A particle in an octomino

· A B ·
C D · ·
E F G H

A to H are unit squares. Bound the lowest eigenvalue λ of the continuum −∇² in the lettered region, with ψ = 0 on its walls. How much does λ rise when one square is removed?

Bounds, including those on each rise, are rounded outwards (lower ones down, upper ones up). Gaps and rises come from the printed bounds.

Enlarging the region lowers λ, so the enclosing 4×3 box gives λ ≥ π²(1/16 + 1/9) ≥ 1.713. Rounding it into a disc of the same area 8 also lowers it (Faber–Krahn), so λ ≥ 2.4048²π/8 ≥ 2.271. Along a wall-to-wall chord of length ℓ, the kinetic energy is at least π²/ℓ² per unit probability. Summed over the axis-parallel chords through a point, 1/ℓ² is 1/16 + 1/9 = 25/144 in F; 1/16 + 1/4 = 5/16 in E; 1/9 + 1/4 = 13/36 in A and D; 1/4 + 1/4 = 1/2 in C; 1/16 + 1 = 17/16 in G and H; 1/4 + 1 = 5/4 in B. So λ ≥ 25π²/144 ≥ 1.713.

The inscribed 2×2 rectangle CDEF gives λ ≤ π²/2 ≤ 4.935. A better trial state mixes the normalized ground states of three rectangles, each extended by zero: u₁ on CDEF (2×2, level 4.935), u₂ on EFGH (4×1, level 10.49) and u₃ on ADF (1×3, level 10.97). Where they overlap, (∫uᵢuⱼ, ∫∇uᵢ·∇uⱼ) is (0.360, 1.12) for u₁u₂; (0.486, 1.74) for u₁u₃; (0.207, 0.356) for u₂u₃. These are rounded to the safe side, and ψ = 10u₁ + u₂ + u₃ has ∫ψ² ≥ 119.334 and ∫|∇ψ|² ≤ 572.872, so λ ≤ 4.801.

Hersch's method gives each shared edge its own number p, and adds p∫ψ² over that edge to the energy on one side and −p∫ψ² on the other, which changes nothing in total. Each square then separates into intervals with these Robin coefficients at their ends (∞ at walls), and λ is at least the lowest square's level. The table gives each interval's two coefficients and its ground state, with rounded constants and coordinates measured within the square, and adds up the exact levels, each rounded down.

square | x ends: ground state | y ends: ground state | level ≥
A | (∞, 2.4): sin(2.36x) | (−1.4, ∞): sinh(1.14(1−y)) | 5.58 − 1.31 = 4.27
B | (−2.4, ∞): sinh(2.36(1−x)) | (∞, ∞): sin(πy) | −5.56 + 9.86 = 4.30
C | (∞, −0.5): sin(1.17x) | (0.2, ∞): sin(1.69(1−y)) | 1.35 + 2.85 = 4.20
D | (0.5, ∞): sin(1.84(1−x)) | (−0.1, 1.4): sin(0.892(1−y) + 0.57) | 3.37 + 0.79 = 4.16
E | (∞, −0.2): sin(1.43x) | (∞, −0.2): sin(1.43y) | 2.05 + 2.05 = 4.10
F | (0.2, 2.4): sin(1.25(1−x) + 0.48) | (∞, 0.1): sin(1.63y) | 1.56 + 2.66 = 4.22
G | (−2.4, 2.4): exp(−2.4x) | (∞, ∞): sin(πy) | −5.76 + 9.86 = 4.10
H | (−2.4, ∞): sinh(2.36(1−x)) | (∞, ∞): sin(πy) | −5.56 + 9.86 = 4.30

Hence λ ≥ 4.10, set by E and G. Subdividing tightens this. Each row below uses the optimal p on its grid for the lower bound, and Rayleigh–Ritz with piecewise biquadratic functions for the upper one. Graded parts grow as 1:3:5:… from both ends.

parts per side | numbers p | functions | lower | upper | gap/upper | time
1 | 8 | 17 | 4.18 | 4.56 | 8.3% | 8 ms
2 equal | 48 | 97 | 4.31 | 4.50 | 4.2% | 10 ms
4 equal | 224 | 449 | 4.396 | 4.482 | 1.9% | 30 ms
8 equal | 960 | 1921 | 4.437 | 4.475 | 0.85% | 80 ms
8 graded | 960 | 1921 | 4.453 | 4.472 | 0.42% | 0.1 s
16 graded | 3968 | 7937 | 4.4660 | 4.4712 | 0.12% | 0.3 s

The certificate's 4.10 closes 83% of the gap between Faber–Krahn's 2.271 and the upper bound 4.4712.

Removing a square can only raise λ. The same method encloses the new level, here for six of the squares, favouring the well-occupied ones, beside the (uncertified) probability that each held before. Rises are measured from [4.4660, 4.4712].

removed | probability | lower | upper | rise
C | 21% | 7.922 | 7.955 | 77% to 79%
D, which cuts off AB | 29% | 9.342 | 9.367 | 108% to 110%
E | 20% | 7.445 | 7.491 | 66% to 68%
F, which cuts off GH | 27% | 8.175 | 8.225 | 82% to 85%
G, which cuts off H | 0.9% | 4.674 | 4.680 | 4.5% to 4.8%
H | <0.1% | 4.464 | 4.474 | at most 0.18%